When does the exponential well first bind in the s wave? Pointwise and averaged bounds

Take H = −∇² − g v(r) (ħ = 1, mass ½) in the continuum in three dimensions, with v(r) = e^(−r). Bound states with ℓ = 0 appear at g = g₁, g₂, …. Write the radial function at zero energy as f/r, and bound g₁ by iterating from f₀ = 1. Compare the start 1 − e^(−2r), and the case of v multiplied by e^(−r).

Bounds are rounded outwards (lower ones down, upper ones up), and Temple's parameter ρ is rounded down. Errors and gaps come from the printed numbers.

Let h = Gf be the bounded solution of −h″ = v f with h(0) = 0. G has a positive kernel and eigenvalues 1/gⱼ, so g₁ lies between the extremes of f/Gf for any positive f (Collatz–Wielandt). Put fₙ₊₁ = Gfₙ.

v f₀ = e^(−r)
f₁ = 1 − e^(−r)
f₀/f₁ has its minimum 1/1 = 1 at r = ∞, and diverges at r = 0. Indeed f₀ − f₁ = z ≥ 0, with z = e^(−r).
v f₁ = e^(−r) − e^(−2r)
f₂ = 3/4 − e^(−r) + e^(−2r)/4
f₁/f₂ has its minimum 1/(3/4) = 4/3 ≈ 1.3333 at r = ∞, and has its maximum, from the slopes, 1/(1/2) = 2 at r = 0. Indeed f₁ − (4/3)f₂ = z(1 − z)/3 ≥ 0, with z = e^(−r).
v f₂ = 3e^(−r)/4 − e^(−2r) + e^(−3r)/4
f₃ = 19/36 − 3e^(−r)/4 + e^(−2r)/4 − e^(−3r)/36
f₂/f₃ has its minimum (3/4)/(19/36) = 27/19 ≈ 1.4211 at r = ∞, and has its maximum, from the slopes, (1/2)/(1/3) = 3/2 = 1.5 at r = 0. Then f₄ is found in the same way, but not written out.

G is symmetric, so aᵢ₊ⱼ = ∫₀^∞ v fᵢ fⱼ dr depends only on i + j, and each aₖ/aₖ₊₁ is a Rayleigh quotient above g₁.
a₀ = 1
a₁ = 1 − 1/2 = 1/2 = 0.5, a₀/a₁ = 2
a₂ = 3/4 − 1/2 + 1/12 = 1/3 ≈ 0.3333333, a₁/a₂ = 3/2 = 1.5
a₃ = 19/36 − 3/8 + 1/12 − 1/144 = 11/48 ≈ 0.2291667, a₂/a₃ = 16/11 ≈ 1.454545
a₄ = 211/576 − 19/72 + 1/16 − 1/144 + 1/2880 = 19/120 ≈ 0.1583333, a₃/a₄ = 55/38 ≈ 1.447368

Temple's inequality needs a number ρ ≤ g₂. Here Tr G = ∫ r v dr = 1, so g₁ ≤ a₁/a₂ ≤ 1.5 gives g₂ ≥ 1/(1 − 1/1.5) ≥ 3. With ρ = 3, g₁ ≥ (ρaₖ₊₁ − aₖ)/(ρaₖ₊₂ − aₖ₊₁) if the numerator is positive, and k = 0 gives about 0.500000/0.500000. The row for fₙ gives the extremes of fₙ₋₁/fₙ, and then Temple's lower and Rayleigh's upper bound from the unrounded moments up to a₂ₙ, each pair with its relative gap.

iterate | least ratio | greatest | gap/g₁ | Temple | Rayleigh | gap/g₁
f₁ | 1.00 | none | open | 1.00 | 1.500 | 35%
f₂ | 1.33 | 2.00 | 46% | 1.4406 | 1.4474 | 0.47%
f₃ | 1.421 | 1.500 | 5.5% | 1.44563 | 1.445852 | 0.015%
f₄ | 1.4407 | 1.4546 | 0.96% | 1.4457906 | 1.4457985 | 0.00055%

A validated node count gives 1.44579649 < g₁ < 1.44579650, and g₂ ≈ 7.618. Measured from the middle of that interval, the last step divided the least ratio's error by 4.9 and Rayleigh's by 28. Knowing g₂ ≥ 7.61 would raise Temple's bound at f₂ to 1.44568, and cut its error from 0.36% to 0.0081%.

Starting instead from f₀ = 1 − e^(−2r):
v f₀ = e^(−r) − e^(−3r)
f₁ = 8/9 − e^(−r) + e^(−3r)/9
f₀/f₁ has its minimum 1/(8/9) = 9/8 = 1.125 at r = ∞, and has its maximum, from the slopes, 2/(2/3) = 3 at r = 0. Indeed f₀ − (9/8)f₁ = z(1 − z)(9 + z)/8 ≥ 0, with z = e^(−r).
v f₁ = 8e^(−r)/9 − e^(−2r) + e^(−4r)/9
f₂ = 31/48 − 8e^(−r)/9 + e^(−2r)/4 − e^(−4r)/144
f₁/f₂ has its minimum (8/9)/(31/48) = 128/93 ≈ 1.3763 at r = ∞, and has its maximum, from the slopes, (2/3)/(5/12) = 8/5 = 1.6 at r = 0. Indeed f₁ − (128/93)f₂ = z(1 − z)(187 − 101z − 8z²)/837 ≥ 0, with z = e^(−r).
a₀ = 1 − 2/3 + 1/5 = 8/15 ≈ 0.5333333
a₁ = 8/9 − 1/2 − 8/27 + 5/18 − 1/54 = 19/54 ≈ 0.3518519, a₀/a₁ = 144/95 ≈ 1.515789
a₂ = 31/48 − 4/9 − 19/144 + 2/9 − 37/720 + 1/1008 = 76/315 ≈ 0.2412698, a₁/a₂ = 35/24 ≈ 1.458333
So a₁/a₂ gives g₁ ≤ 1.459, an error of 0.91% instead of 3.7%, and f₁/f₂ lies between 1.376 and 1.60, a gap of 15% instead of 46%.

For v multiplied by e^(−r), from f₀ = 1:
v f₀ = e^(−2r)
f₁ = 1/4 − e^(−2r)/4
f₀/f₁ has its minimum 1/(1/4) = 4 at r = ∞, and diverges at r = 0. Indeed f₀ − 4f₁ = z² ≥ 0, with z = e^(−r).
v f₁ = e^(−2r)/4 − e^(−4r)/4
f₂ = 3/64 − e^(−2r)/16 + e^(−4r)/64
f₁/f₂ has its minimum (1/4)/(3/64) = 16/3 ≈ 5.3333 at r = ∞, and has its maximum, from the slopes, (1/2)/(1/16) = 8 at r = 0. Indeed f₁ − (16/3)f₂ = z²(1 − z²)/12 ≥ 0, with z = e^(−r).
a₀ = 1/2 = 0.5
a₁ = 1/8 − 1/16 = 1/16 = 0.0625, a₀/a₁ = 8
a₂ = 3/128 − 1/64 + 1/384 = 1/96 ≈ 0.01041667, a₁/a₂ = 6
a₃ = 19/4608 − 3/1024 + 1/1536 − 1/18432 = 11/6144 ≈ 0.001790365, a₂/a₃ = 64/11 ≈ 5.818182
a₄ = 211/294912 − 19/36864 + 1/8192 − 1/73728 + 1/1474560 = 19/61440 ≈ 0.0003092448, a₃/a₄ = 110/19 ≈ 5.789474
Tr G = 1/4 = 0.25 and g₁ ≤ a₁/a₂ ≤ 6 allow ρ = 12. Temple's quotient at f₂ is about 0.0110677/0.00192057, so the moments give 5.762 ≤ g₁ ≤ 5.7895, while f₁/f₂ lies between 5.33 and 8.00. These gaps are 0.48% and 46% of the node count's g₁ ≈ 5.783.